A bulk donor with Weyl spin–orbit coupling, in a Zeeman field

In effective atomic units, H = ½p² + 0.2σ·p − ½σ_z − 1/r, with Pauli matrices σ. Enclose E, the lowest level with J_z = L_z + σ_z/2 = −1/2, in the 3D continuum.

Bounds are rounded outwards (lower ones down, upper ones up). Gaps and percentages come from the printed numbers.

Without the attraction, H₀ has the lowest band ½p² − √((0.2p_x)² + (0.2p_y)² + (0.2p_z − 0.5)²). At its minimum the spin lies along the field, and the energy is E₀ = −0.2²/2 − 0.5 = −0.52.

Absorbing the coupling into a matrix gauge field costs at most (0.04 + 0.04 + 0.04)/2, so the diamagnetic inequality gives E ≥ −0.5 − 0.06 − 0.5 = −1.06. Giving 0.415p² to the attraction puts its lowest level in this sector, n = 1, at −0.5/0.83. Then the band of H₀ − 0.415p² starts at −0.2²/0.34 − 0.5 = −21/34. Together, E ≥ −1.2201. From above, the trial function e^(−λr) with nℓ, m, spin = 1s, 0, ↓ has ⟨H⟩ = 0.5λ² − λ + 0.5, and λ = 1 gives E ≤ 0.

To prove E ≥ ε, show that H − ε has no negative eigenvalue. For a share t of the kinetic energy, write H − ε = [t(p² + λ²)/2 − 1/r] + W. The bracket is diagonal in the Sturmians, which are Coulomb functions with the common exponent λ and ⟨1/r⟩ = 1, here times i^ℓ. Its entries are tλn − 1, with n = radial nodes + ℓ + 1, so only the first few are negative. If W ≥ 0, then W ≥ WP(PWP)⁻¹PW for any projector P (Aronszajn), and with P on a few Sturmians that leaves a finite matrix. For one function φ, with w = ⟨s, Wφ⟩ on each Sturmian s, the determinant changes sign, so that one negative eigenvalue is lifted, if ⟨φ, Wφ⟩ + Σw²/(tλn − 1) < 0. Sturmians left out of a table have w = 0.

Take t = 0.77, λ = 0.8 and ε = −0.84. Then the band of H₀ − 0.385p² starts at −0.2²/0.46 − 0.5 = −27/46. That is at least ε + tλ²/2 = −0.5936, so W ≥ 0. For the single Sturmian φ with nℓ, m, spin = 1s, 0, ↓,
  Wφ = [0.184/r + 0.52 + 0.2σ·p − ½σ_z]φ.
The table has each operator's element between s and φ at λ = 1. By scaling, w is their sum with the weights 0.52/0.8 = 0.65, 0.2 and −0.5/0.8 = −0.625, plus 0.184 for s = φ.
s (nℓ, m, spin) | overlap | σ·p | σ_z | w | tλn − 1 | w²/(tλn − 1)
1s, 0, ↓ | 1 | 0 | −1 | 1.459 | −0.384 | −5.543
2s, 0, ↓ | −√2/2 | 0 | √2/2 | −0.9016 | 0.232 | 3.504
2p, 0, ↓ | 0 | −√2/2 | 0 | −0.1414 | 0.232 | 0.08618
2p, −1, ↑ | 0 | 1 | 0 | 0.2000 | 0.232 | 0.1724
The last column and ⟨φ, Wφ⟩ = 1.459 add up to −0.32 < 0. That lifts the bracket's only negative entry, so E ≥ −0.84.

Now P takes all Sturmians with n ≤ N. The upper bound is Rayleigh–Ritz's in the same shells, with its own λ, and both are checked in interval arithmetic.
N | functions | λ | t | lower | upper | gap/binding | seconds, given λ
1 | 1 | 0.85 | 0.71 | −0.83 | 0.00 | 6.1 | 0.009
2 | 4 | 0.75 | 0.54 | −0.697 | −0.635 | 0.45 | 0.01
3 | 9 | 0.6 | 0.61 | −0.6619 | −0.6541 | 0.057 | 0.009
5 | 25 | 0.6 | 0.59 | −0.656554 | −0.656481 | 5.3e-4 | 0.01
7 | 49 | 0.8 | 0.387 | −0.6565049 | −0.65650335 | 1.1e-5 | 0.02
10 | 100 | 0.8 | 0.38 | −0.6565037644 | −0.6565037620 | 1.8e-8 | 0.02
The binding energy obeys 0.1365037620 ≤ E₀ − E ≤ 0.1365037644, and relative gaps use its lower end. The earlier lower bounds fall short of the best upper one by 296% (diamagnetic inequality), 413% (shared kinetic energy) and 134% (one-function projection).

Perturbation theory from −1/2 adds 0.5 at first order, and −0.06 (ℓ = 1) at second order. Its total, −0.060, is above the best upper bound by 437% of the binding energy.

Keeping only the lowest angular momenta, at N = 7 and the same λ, with t searched afresh:
max ℓ | its weight in ψ at N = 10 (uncertified) | lower | upper
0 | 0.01625 | −0.77 | 0.01
1 | 0.81676 | −0.697 | −0.636
2 | 0.15299 | −0.6624 | −0.6545
3 | 0.01317 | −0.65683 | −0.65636
4 | 7.9e-4 | −0.656518 | −0.6564957

The best Ritz function's moments (uncertified), with the first trial's in brackets, are ⟨1/r⟩ ≈ 0.285 (1.00), ⟨r⟩ ≈ 4.53 (1.50), ⟨σ·p⟩ ≈ −0.315 (0) and ⟨σ_z⟩ ≈ 0.965 (−1.00).

Varying a factor on the coupling:
factor | E₀ | binding at least | at most
0.3 | −0.5018 | 0.12603 | 0.12604
0.7 | −0.5098 | 0.13063 | 0.13064
1 | −0.52 | 0.13650 | 0.13651
1.4 | −0.5392 | 0.14751 | 0.14752

The sector's lowest level of H + gσ_z is concave in g, and its slope is the mean ⟨σ_z⟩. So the chords between lower bounds at ±g and E ≤ −0.6565037620 enclose that mean.
g | lower at g | lower at −g | mean ≥ | ≤
0.1 | −0.5615891172 | −0.7538389387 | 0.949 | 0.974
0.01 | −0.6468645070 | −0.6661648714 | 0.9639 | 0.9662
0.002 | −0.6545740985 | −0.6584343035 | 0.96483 | 0.96528